The first gap of a non-separable two-dimensional optical lattice, without searching the zone

An atom in the infinite continuum has H = −(∂x² + 2∂y²) + V, of period 2π in each coordinate, with

V = −2 C₁ − 2.5 C₂ + 2 C₃
C₁ = cos x
C₂ = cos y
C₃ = cos x cos y

All quantities are dimensionless, and Eₙ(k) is the nth Bloch level. Bound Δ = min E₂(k) − max E₁(k).

Bounds are rounded outwards (lower ones down, upper ones up). Percentages and bounds on Δ come from the printed numbers.

First compare with separable potentials. For factors in [−1, 1], a product falls short of 1 by at most the sum of their shortfalls, and is at most the mean of their squares. Both bounds are exact at the origin:

−1 + cos x + cos y ≤ C₃ ≤ 1/2 + (1/4) cos 2x + (1/4) cos 2y
V ≥ V₋ = −2 − 0.5 cos y
V ≤ V₊ = 1 − 2 cos x + 0.5 cos 2x − 2.5 cos y + 0.5 cos 2y

Their bands are sums of one-dimensional bands, whose edges are periodic or antiperiodic levels. Leaving out the constants:

axis | V₋: band 1 starts above | V₋: band 2 starts above | V₊: band 1 ends below
x | 0.000 | 0.250 | −0.927
y | −0.061 | 0.733 | −0.934

So E₁ ≤ 1 − 0.927 − 0.934 = −0.861 and, exciting along x, E₂ ≥ −2 + 0.25 − 0.061 = −1.811. These bounds overlap, so they don't decide whether there is a gap.

Next put walls at x, y = ±π. Every Bloch state is allowed by free (Neumann) walls, and every state within hard (Dirichlet) walls obeys any Bloch condition. So at all k, E₂ is at least the second free level N₂, and E₁ at most the first hard level D₁. The box's states separate by parity. Term by term V ≥ −(2×1 + 2.5×1 + 2×1) = −6.5, and subdividing the cell proves V ≥ v = −2.51.

The factor cosⁿ(x/2) vanishes on the walls, and has ⟨−∂x²⟩ = n²/(8n − 4) and ⟨cos hx⟩ = n!²/[(n − h)!(n + h)!]. The product with n = 2 and 2 has kinetic energy 1/3 + 2/3, and ⟨C₁⟩ = 2/3, ⟨C₂⟩ = 2/3 and ⟨C₃⟩ = 4/9. So D₁ ≤ −1.111.

N₂ is the least of the second all-even free level and the other parities' lowest ones. To see how one is bounded, take the lowest that is odd only in x.

function | kinetic energy t | mean square
f₁ = sin(x/2) | 0.25 | 1/2
f₂ = sin(3x/2) | 2.25 | 1/2
f₃ = sin(x/2) cos y | 2.25 | 1/4
f₄ = sin(3x/2) cos y | 4.25 | 1/4
f₅ = sin(x/2) cos 2y | 8.25 | 1/4
f₆ = sin(3x/2) cos 2y | 10.25 | 1/4

C₁f₁ = −(1/2) f₁ + (1/2) f₂
C₂f₁ = f₃
C₃f₁ = −(1/2) f₃ + (1/2) f₄
Vf₁ = f₁ − f₂ − 3.5 f₃ + f₄
C₁f₃ = −(1/2) f₃ + (1/2) f₄
C₂f₃ = (1/2) f₁ + (1/2) f₅
C₃f₃ = −(1/4) f₁ + (1/4) f₂ − (1/4) f₅ + (1/4) f₆
Vf₃ = −1.75 f₁ + 0.5 f₂ + f₃ − f₄ − 1.75 f₅ + 0.5 f₆

Orthogonal to f₁ and f₃, H ≥ t + v ≥ 2.25 − 2.51 = −0.26. So E = −0.94 is a lower bound if the Schur complement of H − E on f₁ and f₃ is nonnegative. Each other function lowers that by at most the product of its couplings over t + v − E, which leaves 1/2 × [[a, b], [b, c]], with
a = 2.19 − 1/0.68 − 0.5/2.68 ≥ 0.532
c = 2.095 − 0.25/0.68 − 0.5/2.68 − 1.53125/6.68 − 0.125/8.68 ≥ 1.297
|b| = |−1.75 + 0.5/0.68 + 0.5/2.68| ≤ 0.829
As a > 0 and ac ≥ b², this level is at least −0.94. That is above the −1.811 from V₋.

In large bases of sines and cosines, Ritz's method and a Schur complement, with V ≥ −2.51 on the omitted functions, give:

walls | first function | its energy | lowest level | second level
free | 1 | 0 | [−1.396, −1.395] | [−0.063, −0.062]
free | sin(y/2) | 1.75 | [−0.167, −0.166] | –
free | sin(x/2) | 1.25 | [−0.59926, −0.59925] | –
free | sin(x/2) sin(y/2) | 3.5 | [1.722, 1.723] | –
hard | cos(x/2) cos(y/2) | −1 | [−1.18893, −1.18892] | –

So N₂ ≥ −0.59926, from the sin(x/2) level, D₁ ≤ −1.18892, and Δ ≥ 0.58966. Conversely, E₂ ≤ −0.59925 at k = (1/2, 0) and E₁ ≥ −1.18893 at (1/2, 1/2), so Δ ≤ 0.58968. Reflected in the walls, a box's states are Bloch states, and here the walls lose nothing within the precision. Smaller bases, with at least one function for each level, fall short of that upper bound on Δ as follows.

kinetic energy up to | free functions | N₂ ≥ | D₁ ≤ | Δ ≥ | relative shortfall | time
1 | 5 | −2.33 | −0.99 | −1.34 | 327% | 9 ms
2.5 | 9 | −0.91 | −0.99 | 0.08 | 86% | 21 ms
5 | 16 | −0.655 | −1.182 | 0.527 | 11% | 10 ms
10 | 28 | −0.5999 | −1.1869 | 0.5870 | 0.45% | 9 ms
20 | 51 | −0.59928 | −1.18891 | 0.58963 | 0.0085% | 11 ms

Moving one pair of walls to 0 and 2π gives N₂ ≥ −1.349 and D₁ ≤ −0.567 for x; N₂ ≥ −1.254 and D₁ ≤ −0.162 for y. Each of these fails to separate the bands.